Building Bazley's bound for ¹Ag, ³B₃u and ¹B₃u in Li₂H₂⁶⁺ (75° rhombus, R = 1.25 bohr)

Two electrons move in the continuum around fixed nuclei: Li(1), H(1), Li(2) and H(2) go round a rhombus of side R, whose angle at Li(1) is 75°, where R = 1.25. In atomic units Ĥ = h₁ + h₂ + 1/r₁₂, with h = −∇²/2 − 3/r_Li(1) − 1/r_H(1) − 3/r_Li(2) − 1/r_H(2). Energies omit the nuclear repulsion, 4·3/1.25 + 1/1.5219 + 9/1.9834 ≈ 14.795. The point group is D2h, with Li(1) at (0.99, 0, 0), H(1) at (0, 0.76, 0), Li(2) at (−0.99, 0, 0) and H(2) at (0, −0.76, 0). In each of the sectors ¹Ag (totally symmetric), ³B₃u (transforming like x) and ¹B₃u, the levels are E₀ ≤ E₁ ≤ …, with each multiplet counted once. Which configurations carry the lower bound on E₀?

Bounds are rounded outwards (lower ones down, upper ones up). Gaps and percentages come from the printed numbers.

The states of h below −2.05 are counted by the eigenvalues above 1 of its Birman–Schwinger kernel. Expanding that in 1540 Sturmians, with a bound on the rest, shows that eigenvalue number 18 is at most 0.969, so there are only 17: 5×ag + 3×b₃u + 3×b₂u + 3×b₁u + b₁g + b₂g + b₃g. Gaussian orbitals |i⟩ approximate those, and 3×ag + b₁g + b₂g + 2×b₃u + b₃g + 2×b₁u + b₂u more, marked °, allow for correlation. Bounds on their residuals prove h ≥ Σ eᵢ|i⟩⟨i| − 2.05(1 − P), where P projects on all 28. These are the main ones used below, with their radius about the centre of charge, their mean inverse distance from each kind of centre (which shows where they sit) and their e:

orbital | √⟨r²⟩ | ⟨1/r_Li(1)⟩ | ⟨1/r_H(1)⟩ | e
1ag | 1.03 | 1.64 | 0.91 | −7.871
1b₃u | 1.10 | 1.81 | 0.81 | −7.533
2ag | 1.08 | 1.13 | 1.13 | −4.912
1b₂u | 1.21 | 0.77 | 1.18 | −4.700
3ag | 1.9 | 0.66 | 0.64 | −3.388
2b₃u | 2.2 | 0.68 | 0.51 | −3.029
3b₃u | 1.8 | 0.76 | 0.66 | −2.457
5ag | 2.5 | 0.56 | 0.50 | −2.345
6ag° | 1.9 | 0.83 | 0.77 | −1.830
4b₃u° | 2.0 | 1.02 | 0.64 | −1.418
8ag° | 1.9 | 1.29 | 0.72 | −0.758

Without repulsion a configuration has its bare energy, the sum of its e. A state with an electron outside P is only known to lie above −7.871 − 2.05 = −9.921, a ceiling on every bound from these orbitals. Bazley's projection restores part of the repulsion: by Cauchy–Schwarz, 1/r₁₂ is at least the operator that is (Q r₁₂ Q)⁻¹ on a set Q of configurations and 0 elsewhere, so that replacement lowers every level. A bound is set either by an eigenvalue of the matrix inside Q or by something left outside. Q starts from the lowest configuration. Each later step adds the lowest one outside if that holds the bound down, and otherwise the one that gains most at that step. The first few give a certificate: with their bare energies D on a diagonal and a rounded matrix M ≥ Q r₁₂ Q, completing squares in D + M⁻¹ − x leaves as many negative ones as there are eigenvalues below x. That is done with the exact M⁻¹ and shown rounded, without terms under 0.0005, and rounding M and x can leave it a little below the table's row for the same configurations. The conclusions use each table's last row, and not these short certificates.

¹Ag has 8·9/2 (ag⊗ag) + 5·6/2 (b₃u⊗b₃u) + 4·5/2 (b₂u⊗b₂u) + 5·6/2 (b₁u⊗b₁u) + 2·3/2 (b₁g⊗b₁g) + 2·3/2 (b₂g⊗b₂g) + 2·3/2 (b₃g⊗b₃g) = 85 configurations. From above, 128 correlated Gaussians give −14.9346, which leaves 0.8074 to recover from bare (1ag)².

added to Q | its bare energy | bound set by | E₀ ≥ | recovered
(1ag)² | −7.871 − 7.871 = −15.742 | (1b₃u)² | −15.066 | 83.7%
(1b₃u)² | −7.533 − 7.533 = −15.066 | Q's matrix | −14.986 | 93.6%
1ag 3ag | −7.871 − 3.388 = −11.259 | Q's matrix | −14.976 | 94.9%
1ag 6ag° | −7.871 − 1.830 = −9.701 | Q's matrix | −14.969 | 95.7%
1ag 2ag | −7.871 − 4.912 = −12.783 | Q's matrix | −14.964 | 96.4%
(1b₂u)² | −4.700 − 4.700 = −9.400 | Q's matrix | −14.963 | 96.5%
(2ag)² | −4.912 − 4.912 = −9.824 | Q's matrix | −14.962 | 96.6%
all 85 |  | Q's matrix | −14.952 | 97.8%

For the first three, with x = −14.977:

rows of M | rows of M⁻¹, to four decimals | diagonal of D + M⁻¹ − x
1.293  −0.573  −0.216 | 0.9686  0.4051  0.0940 | 0.2036
−0.573  1.357  0.056 | 0.4051  0.9072  0.0185 | 0.8182
−0.216  0.056  1.984 | 0.0940  0.0185  0.5137 | 4.2317

The quadratic form is about 4.232(v₃ + 0.022v₁ + 0.004v₂)² + 0.818(v₂ + 0.495v₁)² + 0.0013v₁². Outside Q nothing is below 1ag 2ag at −12.783, so E₀ ≥ −14.977, against the table's −14.976.

³B₃u has 8·5 (ag⊗b₃u) + 4·2 (b₂u⊗b₁g) + 5·2 (b₁u⊗b₂g) = 58 configurations. From above, 128 correlated Gaussians give −14.8388, which leaves 0.5652 to recover from bare 1ag 1b₃u.

added to Q | its bare energy | bound set by | E₀ ≥ | recovered
1ag 1b₃u | −7.871 − 7.533 = −15.404 | Q's matrix | −14.879 | 92.9%
1b₃u 2ag | −7.533 − 4.912 = −12.445 | Q's matrix | −14.864 | 95.5%
1b₃u 3ag | −7.533 − 3.388 = −10.921 | Q's matrix | −14.859 | 96.4%
1b₃u 6ag° | −7.533 − 1.830 = −9.363 | Q's matrix | −14.856 | 97.0%
1ag 2b₃u | −7.871 − 3.029 = −10.900 | Q's matrix | −14.855 | 97.1%
1ag 4b₃u° | −7.871 − 1.418 = −9.289 | Q's matrix | −14.852 | 97.7%
1ag 3b₃u | −7.871 − 2.457 = −10.328 | Q's matrix | −14.852 | 97.7%
all 58 |  | Q's matrix | −14.848 | 98.4%

For the first three, with x = −14.86:

rows of M | rows of M⁻¹, to four decimals | diagonal of D + M⁻¹ − x
1.903  −0.317  −0.186 | 0.5495  0.1139  0.0519 | 0.0055
−0.317  1.546  −0.035 | 0.1139  0.6707  0.0218 | 3.0857
−0.186  −0.035  2.046 | 0.0519  0.0218  0.4939 | 4.4329

The quadratic form is about 4.433(v₃ + 0.012v₁ + 0.005v₂)² + 3.086(v₂ + 0.037v₁)² + 0.0007v₁². Outside Q nothing is below 1ag 2b₃u at −10.900, so E₀ ≥ −14.86, against the table's −14.859.

¹B₃u has 8·5 (ag⊗b₃u) + 4·2 (b₂u⊗b₁g) + 5·2 (b₁u⊗b₂g) = 58 configurations. From above, 256 correlated Gaussians give −13.7474, which leaves 1.6566 to recover from bare 1ag 1b₃u.

added to Q | its bare energy | bound set by | E₀ ≥ | recovered
1ag 1b₃u | −7.871 − 7.533 = −15.404 | Q's matrix | −14.080 | 79.9%
1b₃u 2ag | −7.533 − 4.912 = −12.445 | Q's matrix | −14.035 | 82.6%
1ag 2b₃u | −7.871 − 3.029 = −10.900 | Q's matrix | −14.021 | 83.5%
1b₃u 3ag | −7.533 − 3.388 = −10.921 | Q's matrix | −14.008 | 84.3%
1ag 4b₃u° | −7.871 − 1.418 = −9.289 | Q's matrix | −13.996 | 85.0%
1b₃u 8ag° | −7.533 − 0.758 = −8.291 | Q's matrix | −13.983 | 85.8%
1b₃u 5ag | −7.533 − 2.345 = −9.878 | Q's matrix | −13.971 | 86.5%
all 58 |  | Q's matrix | −13.884 | 91.8%

For the first three, with x = −14.024:

rows of M | rows of M⁻¹, to four decimals | diagonal of D + M⁻¹ − x
0.756  −0.218  −0.148 | 1.4057  0.2316  0.0826 | 0.0257
−0.218  1.282  0.116 | 0.2316  0.8219  −0.0278 | 2.4009
−0.148  0.116  2.194 | 0.0826  −0.0278  0.4628 | 3.5868

The quadratic form is about 3.587(v₃ + 0.023v₁ − 0.008v₂)² + 2.401(v₂ + 0.097v₁)² + 0.0013v₁². Outside Q nothing is below 1b₃u 3ag at −10.921, so E₀ ≥ −14.024, against the table's −14.021.

Taking out of the full Q every configuration with an orbital of one symmetry lowers the bounds by:

orbitals | ¹Ag | ³B₃u | ¹B₃u
ag | 0.790 (to bare (1ag)²) | 0.556 (to bare 1ag 1b₃u) | 1.520 (to bare 1ag 1b₃u)
b₃u | 0.114 (to bare (1b₃u)²) | 0.556 (to bare 1ag 1b₃u) | 1.520 (to bare 1ag 1b₃u)
b₁u | 0.002 | under 0.001 | 0.018
b₂g | under 0.001 | under 0.001 | 0.018
b₂u | 0.002 | under 0.001 | 0.015
b₁g | under 0.001 | under 0.001 | 0.015
b₃g | under 0.001 | unused | unused

The full bounds took 22 s. In the vector that attains each (uncertified), the slack comes from the projected repulsion and from replacing h by e. Those two parts reach from the unrounded bound up to that vector's own true energy, and so need not add up to the gap to the Gaussians' upper bound. That gap is also given relative to the ionization energy (the ion's ground energy, from a separate trial function, less this level's upper bound: −7.868 + 14.934 = 7.066 for ¹Ag, −7.868 + 14.838 = 6.970 for ³B₃u, −7.868 + 13.747 = 5.879 for ¹B₃u).

sector | leading weights | true − projected repulsion | ⟨h₁ + h₂⟩ − bare | gap
¹Ag | (1ag)² 0.785, (1b₃u)² 0.212, 1ag 2ag 0.00067 | 0.6526 − 0.6401 = 0.0125 | 0.0063 | 0.0174 (0.25%)
³B₃u | 1ag 1b₃u 0.998, 1b₃u 2ag 0.0015, 1b₃u 3ag 0.00015 | 0.5520 − 0.5502 = 0.0018 | 0.0068 | 0.0092 (0.13%)
¹B₃u | 1ag 1b₃u 0.977, 1b₃u 2ag 0.015, 1ag 2b₃u 0.0023 | 1.5831 − 1.4349 = 0.1482 | 0.0100 | 0.1366 (2.3%)